Band bottom of a rectangular array of antidots with plane group p2mm

A particle in the infinite continuum has H = −∇²/(4π²) + V. The cell is spanned by perpendicular vectors of lengths 1 and 0.8. With centres in fractional coordinates, V = 6 in squares of side 0.18 (parallel to the axes) centred at (1/4, 1/4), (1/4, 3/4), (3/4, 1/4) and (3/4, 3/4); V = 12 in a square of side 0.14 (parallel to the axes) centred at (0, 1/2); and V = 0 elsewhere. Bound its least energy E₀.

Bounds are rounded outwards (lower ones down, upper ones up), and each term in a sum's upper bound is rounded up. Percentage widths come from the printed numbers.

The squares fill f = 4×0.18²/0.8 ≈ 0.1620 and 0.14²/0.8 ≈ 0.02450 of the cell. So ⟨V⟩ ≈ 1.2660, its variance is σ² ≈ 7.757, and 0 ≤ E₀ ≤ 1.266. Wave vectors are listed in the reciprocal basis, so exp(2πi G·r) is periodic for integers G = (h, j), and |G|² = h² + 1.5625j². The ground state is periodic, and every wave but the constant has kinetic energy t = |G|² ≥ 1. Temple's bound fails, since 1 doesn't exceed ⟨V⟩. Capping all those t at 1 lowers H to 1 + V minus the projector on the constant. So E is a lower bound if 1 + V − E is positive, with harmonic mean at least 1. At E = 0.165 that mean is 1/(0.162/6.835 + 0.0245/12.835 + 0.8135/0.835) ≈ 1.0001.

The Fourier coefficients are V(G) = Σ V f F S, where F is the product of sin x/x at x = π × side × each Cartesian component of G, and S is the mean of exp(−2πi G·r) over the centres. Let w sum |V(G)|² over a set of equivalent G, so that by Parseval the w total σ². Off the constant, H ≥ t, so by the Schur complement any E below 1 with Σ w/(t − E) ≤ ⟨V⟩ − E is a lower bound. Try E = 0.04, with F and w calculated from unrounded values:

G | count | t | F | S | w | w/(t − 0.04) ≤
(1, 0) | 2 | 1 | 0.948, 0.968 | 0, 1 | 0.162 | 0.1688
(0, 1) | 2 | 1.5625 | 0.919, 0.950 | 0, −1 | 0.1561 | 0.1026
(1, 1) | 4 | 2.5625 | 0.871, 0.920 | 0, −1 | 0.2927 | 0.1161
(2, 0) | 2 | 4 | 0.800, 0.876 | −1, 1 | 0.5410 | 0.1367
(2, 1) | 4 | 5.5625 | 0.735, 0.832 | 0, −1 | 0.2396 | 0.0434
(0, 2) | 2 | 6.25 | 0.699, 0.810 | −1, 1 | 0.3887 | 0.0626
(1, 2) | 4 | 7.25 | 0.662, 0.784 | 0, 1 | 0.213 | 0.0296
(3, 0) | 2 | 9 | 0.585, 0.734 | 0, 1 | 0.09315 | 0.0104

The remaining 5.671, or 73% of σ², has t ≥ 10.25 and adds at most 0.5555. The total, 1.2257, is under ⟨V⟩ − E ≥ 1.2259, so E₀ ≥ 0.04, which is worse than 0.165.

Now keep all waves below t = Λ, and write [g] for a function's matrix in them. Schur's bound subtracts ([V²] − [V]²)/(Λ − E) from [V]. Capping the kinetic energy at Λ replaces [V] by [1/(Λ + V − E)]⁻¹ − Λ + E, since a positive g is at least [1/g]⁻¹. Either way, E is a lower bound if t plus that matrix has no eigenvalue below E.

waves | Λ | Ritz (upper) | Schur | capped | width/(⟨V⟩ − E₀) | time
1 | 1 | 1.27 | −1.66 | 0.16 | 193% | 4 ms
9 | 4 | 1.03 | −0.83 | 0.46 | 99% | 3 ms
23 | 10.25 | 0.77 | 0.52 | 0.63 | 24% | 4 ms
71 | 29 | 0.698 | 0.670 | 0.674 | 4.2% | 12 ms
199 | 80.6 | 0.6926 | 0.6869 | 0.6872 | 0.94% | 58 ms
603 | 239 | 0.6914 | 0.6902 | 0.6902 | 0.21% | 0.6 s

So 0.6902 ≤ E₀ ≤ 0.6914. From 71 waves on, the width falls about as Λ^−1.4. The Ritz state has kinetic energy 0.33, and 5.7% and 0.21% of its weight in the two sets of squares, which fill 16% and 2.5%.

Second-order perturbation theory has Σw/t ≈ 0.1620 + 0.0999 + 0.1142 + 0.1353 + 0.0431 + 0.0622 + 0.0294 + 0.0104, plus at most 0.5533. Its energy, in [0.056, 0.610], is provably too low.

At other strengths:

V scaled by | ⟨V⟩ | capped, one wave | E₀ from 199 waves
−1 | −1.266 | −11.028 | [−3.84, −3.73]
0.25 | 0.317 | 0.121 | [0.2635, 0.2643]
1 | 1.266 | 0.165 | [0.6872, 0.6926]
4 | 5.064 | 0.180 | [1.128, 1.154]